The saturation field of the Hubbard model on a two-dimensional net with triangles, 12-rings and five sites per cell

Spin-½ electrons move on an infinite two-dimensional lattice with sites A, B, C, D and E in each cell. Each cell's bonds, with the far end's cell offset in brackets, are of four types:
  α: A–B, A–C
  β: B–C
  γ: C–E, E–B(0,1)
  δ: A–D(0,1), D–A(1,1)
Coordination numbers are 4 for A, 3 for B and C, and 2 for D and E.

  H = −Σ_bonds t T_ij + Σ_sites U d_i,

with T_ij = Σ_σ (c†_iσ c_jσ + h.c.), n_i = n_i↑ + n_i↓ and d_i = n_i↑ n_i↓. Here t = 1 and U = 6. There is n = 1 electron per site. A field adds −ω times the total Sᶻ. What is the least ω = ω_c at which the state with all spins up is a ground state?

Bounds are rounded outwards (lower ones down, upper ones up), and Lanczos's values of Δ up. Percentages come from the printed bounds.

A lower bound on ω_c. The polarized state cannot hop, and is an eigenstate of H with energy 0 per site. If one flipped spin changes H by Δ, a dilute gas of them wins for ω < −Δ. Apply 4 S⁻_A − S⁻_B − S⁻_C − 2 S⁻_D + S⁻_E, summed over the cells R with phase exp(ik·R) at k = (0, 0). Lanczos's recursion from this state has the diagonal elements 0, 6, 18009/3043, ≈5.6944, ≈5.5132 and squared couplings 260/23, 12172/1495, ≈6.7087, ≈9.2400. Numbers marked ≈ are rounded from exact fractions, which the later steps use. Two vectors give Δ = 3 − √(9 + 260/23) ≤ −1.5060, and further ones −1.7036, −1.7323 and −1.7392.
A larger basis has every configuration, up to translation, that H reaches in a few steps from a flip within one site. With 119 of them, the lowest Δ is about −1.741 at k = (0, 0), −1.513 at (0, π/2), −1.725 at (0, π), −1.565 at (2π/3, −2π/3), −1.523 at (π, 0), −1.734 at (π, π/2) and −1.478 at (π, π). At k = (0, 0) the proved bounds are:
steps | configurations | ω_c is at least
1 | 19 | 1.5469
2 | 41 | 1.7186
3 | 71 | 1.7383
4 | 119 | 1.7413
6 | 279 | 1.7418
Going on to 793 configurations adds nothing at this precision.
The flip can also fall apart. A hole at k = (0, 0) changes H by at most −2.4219, and a distant down electron at k = (0, 0) by at most 3.0573, which together prove nothing.

An upper bound. Spread the terms of one cell of H − ωSᶻ − μ Σ n_i over equivalent places in a cluster operator h, or in several (I, II, …). The whole is then a positive sum of symmetric copies of these, so if all spins up is lowest in each, it is an exact ground state. The table has the least ω for which this was proved, with each type of term's total shared equally and with the shares optimized. In equal sharing, each of several clusters counts once for every symmetric copy that it has per cell. The equivalent sites are B ~ C. Sites are named by position, so B10 is site B of cell (1,0).
row | sites | bonds | equal weights | optimized | excess over 1.7418 | seconds
(a) | A00 B00; B00 C00; C00 E00; A00 D01 | 1α; 1β; 1γ; 1δ | 4.550 | 3.527 | 102% | 0.1
(b) | A00 B00 C00; A00 B00 D01; A00 C00 E00 | 2α 1β; 1α 1δ; 1α 1γ | 4.318 | 2.623 | 51% | 0.2
(c) | A00 B00 C00; C00 E00 B01; A00 D01 A12 | 2α 1β; 2γ; 2δ | 4.249 | 2.449 | 41% | 0.2
(d) | A00 B00 C00 D01; A00 B00 C00 E00 | 2α 1β 1δ; 2α 1β 1γ | 3.757 | 2.469 | 42% | 0.3
(e) | A00 B00 C00 E00; A00 D01 A12 D13 | 2α 1β 1γ; 3δ | 3.007 | 2.234 | 28% | 0.3
(f) | A00 B00 C00 E00 D01 | 2α 1β 1γ 1δ | 2.554 | 2.440 | 40% | 0.2
(g) | D00 E10 A11 B11 C11 D12 | 2α 1β 1γ 2δ | 2.455 | 2.113 | 21% | 0.6
(h) | D00 E10 A11 B11 C11 E11 D12 | 2α 1β 2γ 2δ | 2.093 | 2.093 | 20% | 1

Row (a), with sites numbered from 1 as listed, has bonds α 12 in I, β 12 in II, γ 12 in III and δ 12 in IV. At ω = 3.53 and μ = 3.041, take
  h on I = −2 T_12 + 3.68 d_1 + 8.083 d_2 − 1.84 n_1 − 4.041 n_2 − 1.765 Sᶻ_1 − 2.353 Sᶻ_2.
  h on II = −T_12 + 4.453(d_1 + d_2)/2 − 2.268(n_1 + n_2)/2 − 2.354(Sᶻ_1 + Sᶻ_2)/2.
  h on III = −2 T_12 − 0.536 d_1 + 6 d_2 + 0.227 n_1 − 3.041 n_2 − 2.353 Sᶻ_1 − 3.53 Sᶻ_2.
  h on IV = −2 T_12 + 2.32 d_1 + 6 d_2 − 1.201 n_1 − 3.041 n_2 − 1.765 Sᶻ_1 − 3.53 Sᶻ_2.
All spins up has −7.94, −3.445, −5.7555 and −6.8895. With Sᶻ lower by ½, 1, 3/2, … the lowest levels exceed that by about 1.61, 0.002, 3.81, 4.12 on I; 0.68, 0.001, 1.86, 2.35 on II; 0.02, 0.002, 3.33, 5.88 on III; 0.94, 0.002, 3.95, 5.30 on IV. So ω_c ≤ 3.53. The table's 3.527 has a separate certificate, not shown, with less rounded coefficients.

Row (c) has bonds α 12 13, β 23 in I, γ 12 23 in II and δ 12 23 in III. At ω = 2.45 and μ = 2.499, take
  h on I = −2(T_12 + T_13)/2 − T_23 + 2.147 d_1 + 10.757(d_2 + d_3)/2 − 1.767 n_1 − 4.877(n_2 + n_3)/2 − 1.157 Sᶻ_1 − 2.99(Sᶻ_2 + Sᶻ_3)/2.
  h on II = −2(T_12 + T_23)/2 + 1.243(d_1 + d_3)/2 + 6 d_2 − 0.121(n_1 + n_3)/2 − 2.499 n_2 − 1.91(Sᶻ_1 + Sᶻ_3)/2 − 2.45 Sᶻ_2.
  h on III = −2(T_12 + T_23)/2 + 3.853(d_1 + d_3)/2 + 6 d_2 − 0.732(n_1 + n_3)/2 − 2.499 n_2 − 1.293(Sᶻ_1 + Sᶻ_3)/2 − 2.45 Sᶻ_2.
All spins up has −8.7175, −4.8 and −5.1025. The levels exceed that by about 0.17, 0.0004, 1.17, 1.43, 3.07, 4.15 on I; 0.0008, 0.001, 0.35, 0.83, 3.14, 4.36 on II; 0.13, 0.0009, 0.30, 0.42, 2.86, 3.74 on III. So ω_c ≤ 2.45. The table's 2.449 has a separate certificate.

Row (g) has bonds α 34 35, β 45, γ 24, δ 13 36. At ω = 2.12 and μ = 2.501, take
  h = −1.45 T_34 − 0.55 T_35 − T_45 − 2 T_24 − 2(T_13 + T_36)/2 + 6 d_3 + 10.258 d_4 + 1.742 d_5 + 6(d_1 + d_6)/2 + 6 d_2 − 2.501 n_3 − 4.99 n_4 − 0.012 n_5 − 2.501(n_1 + n_6)/2 − 2.501 n_2 − 2.12 Sᶻ_3 − 3.502 Sᶻ_4 − 0.738 Sᶻ_5 − 2.12(Sᶻ_1 + Sᶻ_6)/2 − 2.12 Sᶻ_2.
All spins up has −17.805. The levels exceed that by about 0.15, 0.006, 0.01, 0.38, 0.96, 1.30, 1.94, 2.34, 4.31, 5.21, 9.76, 10.60. So ω_c ≤ 2.12. The table's 2.113 has a separate certificate.

Result: 1.7418 ≤ ω_c ≤ 2.093. So no larger complex can lie more than 0.3512 per flip below the best of the trial states. The upper bound comes from row (h), by a separate certificate that is not shown.